Density-matrix conditions for a 10-site piece of the triangular lattice in the Hubbard model

The sites, with one orbital each, lie on a triangular grid:

   1   2
 3   4   5   6
       7       8
     9  10

The 14 nearest-neighbour bonds are 1–2, 3–4–5–6, 9–10, 1–3, 1–4, 2–4, 2–5, 4–7, 5–7, 6–8, 7–9 and 7–10. The Hamiltonian is H = −t Σ hᵢⱼ + U Σ nᵢ↑nᵢ↓, where hᵢⱼ = Σσ (c†ᵢσ cⱼσ + h.c.) hops along a bond. Here t = −1 and U = 6, so energies are in units of |t|.

We bound E₀, the lowest energy of this finite lattice model with eight electrons and any spin, by minimizing ⟨H⟩ under conditions that every two-electron density matrix obeys. The dual solutions are verified in interval arithmetic.

Bounds are rounded outwards (lower ones down, upper ones up). Gaps, gains and their percentages come from the printed numbers.

The one-electron levels are −2.079, −1.755, −1.329, −1, −0.796, −0.181, 0.492, 1.341, 1.927 and 3.378, so eight free electrons close a shell below a gap of 0.204. The best determinant found, which breaks spin symmetry with |n↑ − n↓| up to 0.94, gives E₀ ≤ −6.245 and a Lanczos vector of spin 0 over 44,100 determinants gives E₀ ≤ −7.277, a correlation energy of 1.032.

Averaged over spin rotations and the symmetry (9↔10), the one- and two-electron density matrices have 1883 distinct entries, which fix ⟨H⟩ and are tied by ⟨Σnᵢ⟩ = 8 and ⟨c†c(Σnᵢ − 8)⟩ = 0. Condition D asks for ⟨A†A⟩ ≥ 0 for every combination A of products cc, which gives blocks of 55 singlet and 45 triplet pairs. Alone, it lets all 28 electron pairs take the ground state of two electrons with the one-body terms divided by 7. That energy is at least −0.5305 for a singlet and −0.5477 for a triplet, so E₀ ≥ 28×(−0.5477) = −15.3356. This puts 4.00 electrons in one orbital.

Q does the same for c†c†, and G for c†c less a constant, with 100 charge and 100 spin operators. T1 and T2 ask for ⟨A†A + AA†⟩ ≥ 0 with A made of ccc or of c†cc, in which three-electron terms cancel. Here their terms lie on at most two sites or on one of the 22 connected triples. Symmetry splits the blocks further.

conditions | largest block | seconds | E₀ ≥ | gap/correlation energy
DQ | 46 | 3.1 | −9.927 | 257%
DG | 82 | 5.5 | −8.371 | 106%
DQG | 82 | 5.6 | −8.199 | 89%
DQG + T1 | 112 | 7.7 | −8.004 | 70%
DQG + T2 terms within a bond | 84 | 5.3 | −8.130 | 83%
DQG + T2 terms on any two sites | 228 | 7.8 | −7.980 | 68%
DQG + T1 + T2 | 345 | 20 | −7.723 | 43%

The optima found violate the missing conditions by these lowest eigenvalues, for A with a unit vector of coefficients over distinct products of spin orbitals.

optimum | Q (singlet, triplet) | G (charge, spin) | T1 (spin ½, 3/2) | T2 (spin ½, 3/2)
D | −3.0, −1.0 | −12, −2.7 | −2.8, −0.95 | −10, −2.2
DQ | imposed | −0.34, −0.48 | −0.091, −0.056 | −0.45, −0.47
DG | −0.10, ≥ 0 | imposed | −0.078, ≥ 0 | −0.094, −0.039
DQG | imposed | imposed | −0.052, ≥ 0 | −0.078, −0.036
DQG + T1 | imposed | imposed | imposed | −0.047, −0.033

A most violated T2 operator at the DQG optimum has 3%, 80% and 17% of its weight on one, two and three sites. Of the 0.476 that T1 and T2 gain together, T1 alone brings 41% and T2 within bonds 14%. Taking one block out of DQG lowers its unrounded bound by 1.597 for D's singlets, 0.397 for G's spin block, 0.173 for Q's singlets, 0.059 for D's triplets and 0.041 for G's charge block, and by under 0.001 for Q's triplets. Some of the uncertified optimal moments compare with the symmetry-averaged trial state's as follows.

moment | DQ | DQG | all five | trial state
⟨n₁⟩ | 0.814 | 0.804 | 0.799 | 0.770
⟨n₂⟩ | 0.749 | 0.778 | 0.772 | 0.752
⟨n₃⟩ | 0.776 | 0.804 | 0.791 | 0.764
⟨n₄⟩ | 0.837 | 0.821 | 0.827 | 0.789
⟨n₅⟩ | 0.790 | 0.790 | 0.797 | 0.816
⟨n₁↑n₁↓⟩ | 0.011 | 0.020 | 0.029 | 0.035
⟨n₂↑n₂↓⟩ | 0.006 | 0.016 | 0.022 | 0.027
⟨n₃↑n₃↓⟩ | 0.004 | 0.011 | 0.016 | 0.020
⟨n₄↑n₄↓⟩ | 0.016 | 0.032 | 0.044 | 0.037
⟨n₅↑n₅↓⟩ | 0.011 | 0.030 | 0.044 | 0.053
⟨h₁₂⟩ | −1.031 | −0.803 | −0.792 | −0.845
⟨h₁₃⟩ | −0.857 | −0.730 | −0.695 | −0.817
⟨h₁₄⟩ | −0.402 | −0.430 | −0.453 | −0.355
⟨h₂₄⟩ | −0.363 | −0.424 | −0.428 | −0.445
⟨h₂₅⟩ | −0.713 | −0.685 | −0.689 | −0.595
⟨S₁·S₂⟩ | −0.450 | −0.182 | −0.176 | −0.175
⟨S₁·S₃⟩ | −0.307 | −0.143 | −0.110 | −0.158
⟨S₁·S₄⟩ | −0.031 | 0.022 | −0.004 | 0.055
⟨S₂·S₄⟩ | −0.045 | −0.036 | −0.027 | −0.033
natural occupation 3 | 1.688 | 1.453 | 1.472 | 1.579
natural occupation 4 | 1.229 | 1.136 | 1.083 | 1.000
natural occupation 5 | 0.798 | 0.892 | 0.959 | 0.992
natural occupation 6 | 0.151 | 0.414 | 0.393 | 0.375

As the electron number N varies, the first three rungs give these lower bounds.

N | best determinant | trial spin | E₀ ≤ | DQ | DG | DQG | last gap/correlation energy
4 | −6.162 | 1 | −6.288 | −6.762 | −6.446 | −6.421 | 106%
5 | −7.003 | 3/2 | −7.255 | −7.897 | −7.466 | −7.420 | 65%
6 | −7.283 | 1 | −7.848 | −8.937 | −8.227 | −8.171 | 57%
7 | −6.918 | 1/2 | −7.850 | −9.623 | −8.531 | −8.429 | 62%
8 | −6.245 | 0 | −7.277 | −9.927 | −8.371 | −8.199 | 89%
9 | −5.049 | 1/2 | −6.275 | −9.697 | −7.575 | −7.407 | 92%
10 | −3.566 | 0 | −4.648 | −8.287 | −5.717 | −5.582 | 86%